Ground-state phase diagram of the 3-state Potts model on the simple cubic lattice

The infinite simple cubic lattice consists of the integer points (x, y, z), with metric R² = x² + y² + z². Each site has one of 3 colours s, and H = Σ J δ(sᵢ, sⱼ), counting each pair once, with couplings labelled by symmetry class.

class | R² | example | pairs per site
1 | 1 | (0,0,0) to (1,0,0) | 3
2 | 2 | (0,0,0) to (1,1,0) | 6
3 | 3 | (0,0,0) to (1,1,1) | 4

Bound the ground-state energy per site, E₀, for all real J₁, J₂ and J₃.

With spatial averages P = ⟨δ(sᵢ, sⱼ)⟩, the energy per site is E = 3J₁P₁ + 6J₂P₂ + 4J₃P₃. An inequality that holds in every state of a small cluster can be averaged over all the cluster's symmetry images. That makes it a linear constraint on these moments in any configuration, periodic or not. Below, a, b, c, … are the values on a cluster's sites, in order, and brackets give the classes of their pairs.

On the right triangle a (0,0,0), b (1,1,0), c (0,0,1) [ac in class 1; ab in 2; bc in 3], weights −1, 1, 1 give ⟨Σ N²⟩ = 3 − 2P₁ − 2P₂ + 2P₃ ≥ 1, or L₁ = 1 − P₁ − P₂ + P₃ ≥ 0. Here N is the total weight of the sites of one colour, and 3 integers with a given sum have the least Σ N² when as equal as possible.
On the sites of L₁, weights 1, −1, 1 give ⟨Σ N²⟩ = 3 + 2P₁ − 2P₂ − 2P₃ ≥ 1, or L₂ = 1 + P₁ − P₂ − P₃ ≥ 0.
On the regular tetrahedron a (0,0,0), b (1,1,0), c (1,0,1), d (0,1,1) [all pairs in class 2], unit weights give ⟨Σ N²⟩ = 4 + 12P₂ ≥ 4+1+1, or L₃ = −1 + 6P₂ ≥ 0.
On the square a (0,0,0), b (1,0,0), c (0,1,0), d (1,1,0) [ab, ac, bd, cd in 1; ad, bc in 2], unit weights give ⟨Σ N²⟩ = 4 + 8P₁ + 4P₂ ≥ 4+1+1, or L₄ = −1 + 4P₁ + 2P₂ ≥ 0.
On a (0,0,0), b (1,0,0), c (0,1,0), d (1,1,0), e (0,0,1), with [ab] for δ(a, b), add these lines, whose means follow the arrows:
  2([bd] + [cd]) + [ab] + [ac] + [ae] → 7P₁
  [bc] − ([be] + [ce]) → −P₂
  −2[de] → −2P₃
Over 3⁵ states the least sum is −1, so L₅ = 1 + 7P₁ − P₂ − 2P₃ ≥ 0.
On a (0,0,0), b (1,0,0), c (0,1,0), d (1,1,0), e (0,0,1), f (1,0,1), g (0,1,1) [ab, ac, ae, bd, bf, cd, cg, ef, eg in 1; ad, af, ag, bc, be, ce, df, dg, fg in 2; bg, cf, de in 3], weights 1, −1, −1, 1, −1, 1, 1 give ⟨Σ N²⟩ = 7 − 18P₁ + 18P₂ − 6P₃ ≥ 1, or L₆ = 1 − 3P₁ + 3P₂ − P₃ ≥ 0.
On the cube a (0,0,0), b (1,0,0), c (0,1,0), d (1,1,0), e (0,0,1), f (1,0,1), g (0,1,1), k (1,1,1), add:
  2([ab] + [ac] + [ae] + [bd] + [bf] + [cd] + [cg] + [dk] + [ef] + [eg] + [fk] + [gk]) → 24P₁
  [ad] + [af] + [ag] + [bc] + [be] + [bk] + [ce] + [ck] + [df] + [dg] + [ek] + [fg] → 12P₂
  2([ak] + [bg] + [cf] + [de]) → 8P₃
Over 3⁸ states the least sum is 8, so L₇ = −2 + 6P₁ + 3P₂ + 2P₃ ≥ 0.
On the cube a (0,0,0), b (1,0,0), c (0,1,0), d (1,1,0), e (0,0,1), f (1,0,1), g (0,1,1), k (1,1,1) [ab, ac, ae, bd, bf, cd, cg, dk, ef, eg, fk, gk in 1; ad, af, ag, bc, be, bk, ce, ck, df, dg, ek, fg in 2; ak, bg, cf, de in 3], unit weights give ⟨Σ N²⟩ = 8 + 24P₁ + 24P₂ + 8P₃ ≥ 9+9+4, or L₈ = −7 + 12P₁ + 12P₂ + 4P₃ ≥ 0.

These, with the obvious P₁ ≥ 0 and P₃ ≥ 0, enclose a polytope with 10 vertices. As E is linear, its least value at a vertex bounds E₀ from below.

vertex | k with Lₖ = 0 | P₁ | P₂ | P₃ | E
I | 1, 2, 6 | 1 | 1 | 1 | 3J₁ + 6J₂ + 4J₃
II | 1, 6 | 2/3 | 1/3 | 0 | 2J₁ + 2J₂
III | 1, 2, 5 | 0 | 1 | 0 | 6J₂
IV | 4, 5, 7, 8 | 0 | 1/2 | 1/4 | 3J₂ + J₃
V | 3, 6 | 1/2 | 1/6 | 0 | (3J₁ + 2J₂)/2
VI | 2, 3, 4, 5, 6 | 1/6 | 1/6 | 1 | (J₁ + 2J₂ + 8J₃)/2
VII | 7 | 0 | 2/3 | 0 | 4J₂
VIII | 3, 8 | 5/12 | 1/6 | 0 | (5J₁ + 4J₂)/4
IX | 3, 4, 8 | 1/6 | 1/6 | 3/4 | (J₁ + 2J₂ + 6J₃)/2
X | 7, 8 | 1/12 | 1/2 | 0 | (J₁ + 12J₂)/4

Periodic structures realize these:
I: colour 1 everywhere.
II: colour 1 where z ≡ 0 mod 2; otherwise colour 2 (2-site cell).
III: colour 1 where x + y + z ≡ 0 mod 2; otherwise colour 2 (2-site cell).
IV: colour 1 where x + y − z ≡ 0 mod 3; colour 2 for 2; otherwise colour 3 (3-site cell).
V: colour 1 at (0,0,0); colour 2 at (0,0,1); otherwise colour 3, with periods (1,0,0), (0,2,0), (0,0,2) (4-site cell).
VI: colour 1 at (0,0,0); colour 2 at (1,0,0); otherwise colour 3, with periods (1,1,1), (1,−1,1), (−1,1,1) (4-site cell).
VII: colour 1 at (0,0,0); colour 2 at (0,1,1); otherwise colour 3, with periods (1,0,1), (1,0,−1), (0,2,0) (4-site cell).
VIII: colour 1 at (0,0,0), (0,1,0); colour 2 at (1,0,0), (0,0,1), (1,0,1); otherwise colour 3, with periods (2,0,0), (0,2,0), (0,0,2) (8-site cell).
IX: colour 1 at (0,0,0), (1,1,1); colour 2 at (1,0,0), (0,1,0), (0,1,1); otherwise colour 3, with periods (2,0,0), (0,2,0), (0,0,2) (8-site cell).
X: colour 1 at (0,0,0), (0,0,1); colour 2 at (1,0,0), (0,1,0), (1,1,1); otherwise colour 3, with periods (2,0,0), (0,2,0), (0,0,2) (8-site cell).

As all 10 are realized, the bound is always exact. A realized vertex is a ground state wherever no adjacent vertex (in brackets) is lower, for example:
IV: 3J₂ ≥ J₃ (III), J₁ + 6J₃ ≥ 4J₂ (VI), J₂ ≥ J₃ (VII), J₁ + 4J₃ ≥ 4J₂ (IX), J₁ ≥ 4J₃ (X).
V: J₁ + 2J₂ ≥ 0 (II), 4J₃ ≥ J₁ (VI), J₁ ≤ 0 (VIII).
VI: J₁ + 2J₂ ≥ 0 (I), 10J₂ ≥ J₁ + 8J₃ (III), 4J₂ ≥ J₁ + 6J₃ (IV), J₁ ≥ 4J₃ (V), J₃ ≤ 0 (IX).
VII: J₂ ≥ 0 (III), J₃ ≥ J₂ (IV), J₁ ≥ 4J₂ (X).
VIII: J₁ ≥ 0 (V), 4J₃ ≥ J₁ (IX), 2J₂ ≥ J₁ (X).
IX: 4J₂ ≥ J₁ + 4J₃ (IV), J₃ ≥ 0 (VI), J₁ ≥ 4J₃ (VIII).
X: 4J₃ ≥ J₁ (IV), 4J₂ ≥ J₁ (VII), J₁ ≥ 2J₂ (VIII).

The last table starts from the box in which each moment has its own range, and admits the Lₖ by cluster size. It counts the region's vertices and those that a structure realizes. The searches whose results were kept took 0.7 s.

inequalities | vertices | realized | relative volume
none | 8 | 2 | 3.70
up to 3 sites | 6 | 2 | 2.47
up to 4 sites | 9 | 3 | 1.78
up to 5 sites | 9 | 4 | 1.76
up to 7 sites | 8 | 6 | 1.06
up to 8 sites | 10 | 10 | 1.00